Delsarte–Yudin bounds for 42 particles on the sphere S⁴ with the logarithmic repulsion −ln r

N = 42 classical particles lie on the unit sphere in ℝ⁵, and r is the chord between two. The energy E sums −ln r over all 861 pairs, and E₀ is its minimum.

Bounds are rounded outwards (lower ones down, upper ones up). Gaps come from the printed bounds, and shares of the gap are rounded so that they add up.

With t = x·y = 1 − r²/2, a pair has f(t) = −½ ln(2 − 2t). The zonal polynomials of S⁴ are P₁ = t, P₂ = (5t² − 1)/4, P₃ = (7t³ − 3t)/4, P₄ = (21t⁴ − 14t² + 1)/8, P₅ = (33t⁵ − 30t³ + 5t)/8, P₆ = (429t⁶ − 495t⁴ + 135t² − 5)/64, … By the addition theorem, each structure factor S_k = 1 + (1/21) Σ_pairs P_k(t) is a sum of squares. For h = Σ c_k P_k,
E = 882 c₀ − 21 h(1) + Σ_pairs (f − h) + 21 Σ_(k≥1) c_k S_k,
so E₀ ≥ 882 c₀ − 21 h(1) if h ≤ f and c₁, c₂, … ≥ 0.

Where should h touch f? The uniform moments are ⟨t^j⟩ = 0, 1/5, 0, 3/35, 0, 1/21, … If S₁ to S_m vanished, a particle's 41 partners would have Σ t^j = 42⟨t^j⟩ − 1 = −1, 37/5, −1, 13/5, −1, 1, … up to j = m. Rule m, the Gauss or Radau quadrature for these sums, puts w partners at each root t of a polynomial. As f's derivatives are nonnegative, its Hermite interpolant there is an h ≤ f. Each has c_k ≥ 0, and proves E₀ ≥ 21 Σ w f. The last column is the rule's own 1 + Σ w P_(m+1)(t), which no real configuration can make negative. All entries are calculated from the unrounded t and w.
m | polynomial | t (w) | f(t) | lower bound | S_(m+1)
1 | 41t + 1 | −0.024 (41) | −0.3586 | −308.8 | −9.2
2 | (t + 1)(25t − 4) | −1 (6.52), 4/25 (34.48) | −0.6931, −0.2594 | −282.8 | −9.4
3 | 45t² + 5t − 8 | −0.481 (19), 0.370 (22) | −0.5429, −0.1158 | −270.08 | −3.1
4 | (t + 1)(28t² − 3t − 4) | −1 (1.71), −0.328 (21.47), 0.435 (17.82) | −0.6931, −0.4885, −0.06083 | −267.908 | −2.1
5 | 77t³ + 35t² − 23t − 5 | −0.740 (6.1), −0.186 (19.68), 0.471 (15.22) | −0.6234, −0.4320, −0.02783 | −267.257 | 1.1
At m = 6, the rule has a root outside (−1, 1). Rule 5 has S₇ = 3.8, S₈ = 0.70, S₉ = −1.0, S₁₀ = 1.3, S₁₁ = 1.3.

For an explicit h of degree 5, round the nodes to −0.7, −0.7, −0.2, −0.2, 0.5, 0.5 (doubled where h is tangent). Calculated unrounded and shown to 6 decimals, f's divided differences are
order 0: −0.611888, −0.611888, −0.437734, −0.437734, 0, 0
order 1: 0.294118, 0.348307, 0.416667, 0.625335, 1
order 2: 0.108378, 0.13672, 0.298097, 0.535236
order 3: 0.056684, 0.134481, 0.338769
order 4: 0.064831, 0.17024
order 5: 0.087841
h = −0.611888 + 0.294118(t + 0.7) + 0.108378(t + 0.7)² + 0.056684(t + 0.7)²(t + 0.2) + 0.064831(t + 0.7)²(t + 0.2)² + 0.087841(t + 0.7)²(t + 0.2)²(t − 0.5)
= −0.346935 + 0.496485t + 0.244001t² + 0.19007t³ + 0.179024t⁴ + 0.087841t⁵
= −0.28279 + 0.598858 P₁ + 0.29068 P₂ + 0.154243 P₃ + 0.0682 P₄ + 0.021295 P₅.
Here f − h = (t + 0.7)²(t + 0.2)²(t − 0.5)² f⁽⁶⁾(ξ)/720 ≥ 0, h(1) = 0.8505 and E₀ ≥ −267.29.

Rule 5 violates S₉ ≥ 0. Linear programs go further, with h ≤ f proved in interval arithmetic.
degree | k > 5 held at S_k ≈ 0 | nearest shells t (w) with w ≥ 0.01, uncertified | lower bound | next S_k ≤ −0.002 (k ≤ 20) | seconds
9 | 9 | −0.39 (7.78), −0.107 (14.11), 0.477 (14.67) | −267.206 | – | 0.05

The best of 1000 numerical descents has, numerically, 11 kinds of site, with t from −0.912 to 0.576. Its verified energy gives −267.206 ≤ E₀ ≤ −267.044. Random positions average −238.05, so the correlation energy (the amount that the upper bound saves) is 28.99. Relative to the correlation energy, the gap is 144% at degree 1, 54% at 2, 10% at 3, 3.0% at 4, 0.73% at 5 and 0.56% at 9.

Of the remaining gap of 0.162, Σ (f − h) supplies 65.1% (all shares are uncertified, and from unrounded values). Here the trial's pairs are assigned to the relaxed optimum's nearest shell in t:
r | partners, relaxed | partners, trial | share of gap
1.022 | 14.7 | 15.52 | 51.0%
1.488 | 14.1 | 11.33 | 4.8%
1.668 | 7.78 | 10.05 | 1.7%
1.888 | 4.44 | 4.1 | 7.6%
The S_k supply 34.9%. Forbidding P_k at degree 9 adds the last column to the relative gap. A 0 means zero within the solvers' tolerance.
k | c_k | relaxed S_k | trial S_k | share of gap | loss
1 | 0.598 | 0 | 0 | 0% | 799%
2 | 0.288 | 0 | 7.8×10⁻⁵ | 0.3% | 123%
3 | 0.151 | 0 | 0.00081 | 1.6% | 43%
4 | 0.0664 | 0 | 0.013 | 11.2% | 9.5%
5 | 0.0210 | 0 | 0.026 | 7.2% | 2.0%
6 | 0 | 1.4 | 1.8 | 0% | 0
7 | 0 | 3.2 | 2.6 | 0% | 0
8 | 0 | 0.74 | 0.48 | 0% | 0
9 | 0.00273 | 0 | 0.41 | 14.6% | 0.17%

No slack term can exceed the gap, so a ground state has every r ≥ 0.48 (by interval bounds on the last f − h; the trial's least is 0.920) and S₁ ≤ 0.162/(21c₁) ≤ 0.013, or |Σx| ≤ 0.74.